Building Bazley's bound for ¹Σg⁺, ³Σu⁺ and ¹Σu⁺ in F₂¹⁶⁺ at R = 0.8 bohr

Two electrons move in the continuum around fixed nuclei: F(1) and F(2) are a distance R apart, where R = 0.8. In atomic units Ĥ = h₁ + h₂ + 1/r₁₂, with h = −∇²/2 − 9/r_F(1) − 9/r_F(2). Energies omit the nuclear repulsion, 81/0.8 = 101.25. The point group is D∞h, of whose rotations about the z axis only multiples of 45° are used to sort the states. In each of the sectors ¹Σg⁺ (totally symmetric), ³Σu⁺ (transforming like z) and ¹Σu⁺, the levels are E₀ ≤ E₁ ≤ …, with each multiplet counted once. Which configurations carry the lower bound on E₀?

Bounds are rounded outwards (lower ones down, upper ones up). Gaps and percentages come from the printed numbers.

The states of h below −7.23 are counted by the eigenvalues above 1 of its Birman–Schwinger kernel. Expanding that in 1300 Sturmians, with a bound on the rest, shows that eigenvalue number 32 is at most 0.983, so there are only 31: 6×σg + 5×σu + 4×πu + 2×πg + 2×δg + δu + φu. Gaussian orbitals |i⟩ approximate those, and πu + 2×σg + πg + 2×σu more, marked °, allow for correlation. Bounds on their residuals prove h ≥ Σ eᵢ|i⟩⟨i| − 7.23(1 − P), where P projects on all 39. These are the main ones used below, with their radius about the centre of charge and their e:

orbital | √⟨r²⟩ | e
1σg | 0.431 | −52.209
1σu | 0.439 | −51.575
2σg | 0.433 | −24.860
3σg | 0.81 | −18.699
2σu | 0.86 | −17.672
4σg | 1.0 | −12.460
5σg | 1.4 | −10.240
7σg° | 0.82 | −4.204
6σu° | 0.94 | −3.105
7σu° | 0.77 | −0.979
8σg° | 0.78 | 0.726

Without repulsion a configuration has its bare energy, the sum of its e. A state with an electron outside P is only known to lie above −52.209 − 7.23 = −59.439, a ceiling on every bound from these orbitals. Bazley's projection restores part of the repulsion: by Cauchy–Schwarz, 1/r₁₂ is at least the operator that is (Q r₁₂ Q)⁻¹ on a set Q of configurations and 0 elsewhere, so that replacement lowers every level. A bound is set either by an eigenvalue of the matrix inside Q or by something left outside. Q starts from the lowest configuration. Each later step adds the lowest one outside if that holds the bound down, and otherwise the one that gains most at that step. The first few give a certificate: with their bare energies D on a diagonal and a rounded matrix M ≥ Q r₁₂ Q, completing squares in D + M⁻¹ − x leaves as many negative ones as there are eigenvalues below x. That is done with the exact M⁻¹ and shown rounded, without terms under 0.0005, and rounding M and x can leave it a little below the table's row for the same configurations. The conclusions use each table's last row, and not these short certificates.

¹Σg⁺ has 8·9/2 (σg⊗σg) + 7·8/2 (σu⊗σu) + 5·6/2 (πu⊗πu) + 3·4/2 (πg⊗πg) + 2·3/2 (δg⊗δg) + 1·2/2 (δu⊗δu) + 1·2/2 (φu⊗φu) = 90 configurations. From above, 128 correlated Gaussians give −102.4618, which leaves 1.9562 to recover from bare (1σg)².

added to Q | its bare energy | bound set by | E₀ ≥ | recovered
(1σg)² | −52.209 − 52.209 = −104.418 | (1σu)² | −103.150 | 64.8%
(1σu)² | −51.575 − 51.575 = −103.150 | Q's matrix | −102.680 | 88.8%
1σg 3σg | −52.209 − 18.699 = −70.908 | Q's matrix | −102.667 | 89.5%
1σg 7σg° | −52.209 − 4.204 = −56.413 | Q's matrix | −102.657 | 90.0%
1σg 2σg | −52.209 − 24.860 = −77.069 | Q's matrix | −102.650 | 90.4%
1σg 5σg | −52.209 − 10.240 = −62.449 | Q's matrix | −102.642 | 90.8%
1σu 7σu° | −51.575 − 0.979 = −52.554 | Q's matrix | −102.639 | 90.9%
all 90 |  | Q's matrix | −102.621 | 91.9%

For the first three, with x = −102.67:

rows of M | rows of M⁻¹, to four decimals | diagonal of D + M⁻¹ − x
0.526  −0.284  −0.071 | 2.7054  1.4403  0.1973 | 0.9574
−0.284  0.531  0.018 | 1.4403  2.6514  0.0648 | 2.1714
−0.071  0.018  0.842 | 0.1973  0.0648  1.2029 | 32.9649

The quadratic form is about 32.965(v₃ + 0.006v₁ + 0.002v₂)² + 2.171(v₂ + 0.663v₁)² + 0.0014v₁². Outside Q nothing is below 1σg 2σg at −77.069, so E₀ ≥ −102.67, against the table's −102.667.

³Σu⁺ has 8·7 (σg⊗σu) + 5·3 (πu⊗πg) + 2·1 (δg⊗δu) = 73 configurations. From above, 128 correlated Gaussians give −102.3563, which leaves 1.4277 to recover from bare 1σg 1σu.

added to Q | its bare energy | bound set by | E₀ ≥ | recovered
1σg 1σu | −52.209 − 51.575 = −103.784 | Q's matrix | −102.553 | 86.2%
1σu 2σg | −51.575 − 24.860 = −76.435 | Q's matrix | −102.535 | 87.5%
1σu 3σg | −51.575 − 18.699 = −70.274 | Q's matrix | −102.527 | 88.0%
1σu 7σg° | −51.575 − 4.204 = −55.779 | Q's matrix | −102.521 | 88.5%
1σu 5σg | −51.575 − 10.240 = −61.815 | Q's matrix | −102.517 | 88.7%
1σg 2σu | −52.209 − 17.672 = −69.881 | Q's matrix | −102.515 | 88.9%
1σg 6σu° | −52.209 − 3.105 = −55.314 | Q's matrix | −102.513 | 89.0%
all 73 |  | Q's matrix | −102.505 | 89.6%

For the first three, with x = −102.53:

rows of M | rows of M⁻¹, to four decimals | diagonal of D + M⁻¹ − x
0.813  −0.085  −0.063 | 1.2569  0.1849  0.0977 | 0.0029
−0.085  0.590  −0.023 | 0.1849  1.7239  0.0601 | 27.8189
−0.063  −0.023  0.854 | 0.0977  0.0601  1.1798 | 33.4358

The quadratic form is about 33.436(v₃ + 0.003v₁ + 0.002v₂)² + 27.819(v₂ + 0.007v₁)² + 0.0014v₁². Outside Q nothing is below 1σg 2σu at −69.881, so E₀ ≥ −102.53, against the table's −102.527.

¹Σu⁺ has 8·7 (σg⊗σu) + 5·3 (πu⊗πg) + 2·1 (δg⊗δu) = 73 configurations. From above, 128 correlated Gaussians give −98.1932, which leaves 5.5908 to recover from bare 1σg 1σu.

added to Q | its bare energy | bound set by | E₀ ≥ | recovered
1σg 1σu | −52.209 − 51.575 = −103.784 | Q's matrix | −99.683 | 73.4%
1σu 2σg | −51.575 − 24.860 = −76.435 | Q's matrix | −99.597 | 74.9%
1σg 7σu° | −52.209 − 0.979 = −53.188 | Q's matrix | −99.561 | 75.5%
1σu 8σg° | −51.575 + 0.726 = −50.849 | Q's matrix | −99.510 | 76.4%
1σg 2σu | −52.209 − 17.672 = −69.881 | Q's matrix | −99.471 | 77.1%
1σu 3σg | −51.575 − 18.699 = −70.274 | Q's matrix | −99.413 | 78.2%
1σu 4σg | −51.575 − 12.460 = −64.035 | Q's matrix | −99.364 | 79.1%
all 73 |  | Q's matrix | −98.908 | 87.2%

For the first three, with x = −99.581:

rows of M | rows of M⁻¹, to four decimals | diagonal of D + M⁻¹ − x
0.245  −0.055  −0.034 | 4.2124  0.4405  0.2298 | 0.0094
−0.055  0.552  −0.050 | 0.4405  1.8691  0.1508 | 25.0151
−0.034  −0.050  0.719 | 0.2298  0.1508  1.4122 | 47.8052

The quadratic form is about 47.805(v₃ + 0.005v₁ + 0.003v₂)² + 25.015(v₂ + 0.018v₁)² + 0.0006v₁². Outside Q nothing is below 1σu 3σg at −70.274, so E₀ ≥ −99.581, against the table's −99.561.

Taking out of the full Q every configuration with an orbital of one symmetry lowers the bounds by:

orbitals | ¹Σg⁺ | ³Σu⁺ | ¹Σu⁺
σg | 1.797 (to bare (1σg)²) | 1.279 (to bare 1σg 1σu) | 4.876 (to bare 1σg 1σu)
σu | 0.529 (to bare (1σu)²) | 1.279 (to bare 1σg 1σu) | 4.876 (to bare 1σg 1σu)
πu | 0.005 | 0.001 | 0.105
πg | 0.001 | 0.001 | 0.105
δg | under 0.001 | under 0.001 | under 0.001
δu | under 0.001 | under 0.001 | under 0.001
φu | under 0.001 | unused | unused

The full bounds took 6.9 s. In the vector that attains each (uncertified), the slack comes from the projected repulsion and from replacing h by e. Those two parts reach from the unrounded bound up to that vector's own true energy, and so need not add up to the gap to the Gaussians' upper bound. That gap is also given relative to the ionization energy (the ion's ground energy, from a separate trial function, less this level's upper bound: −52.137 + 102.461 = 50.324 for ¹Σg⁺, −52.137 + 102.356 = 50.219 for ³Σu⁺, −52.137 + 98.193 = 46.056 for ¹Σu⁺).

sector | leading weights | true − projected repulsion | ⟨h₁ + h₂⟩ − bare | gap
¹Σg⁺ | (1σg)² 0.672, (1σu)² 0.327 | 1.3963 − 1.3797 = 0.0166 | 0.1475 | 0.1592 (0.32%)
³Σu⁺ | 1σg 1σu 0.999 | 1.2795 − 1.2774 = 0.0021 | 0.1488 | 0.1487 (0.30%)
¹Σu⁺ | 1σg 1σu 0.998, 1σu 2σg 0.00069 | 5.3906 − 4.7996 = 0.5910 | 0.1528 | 0.7148 (1.6%)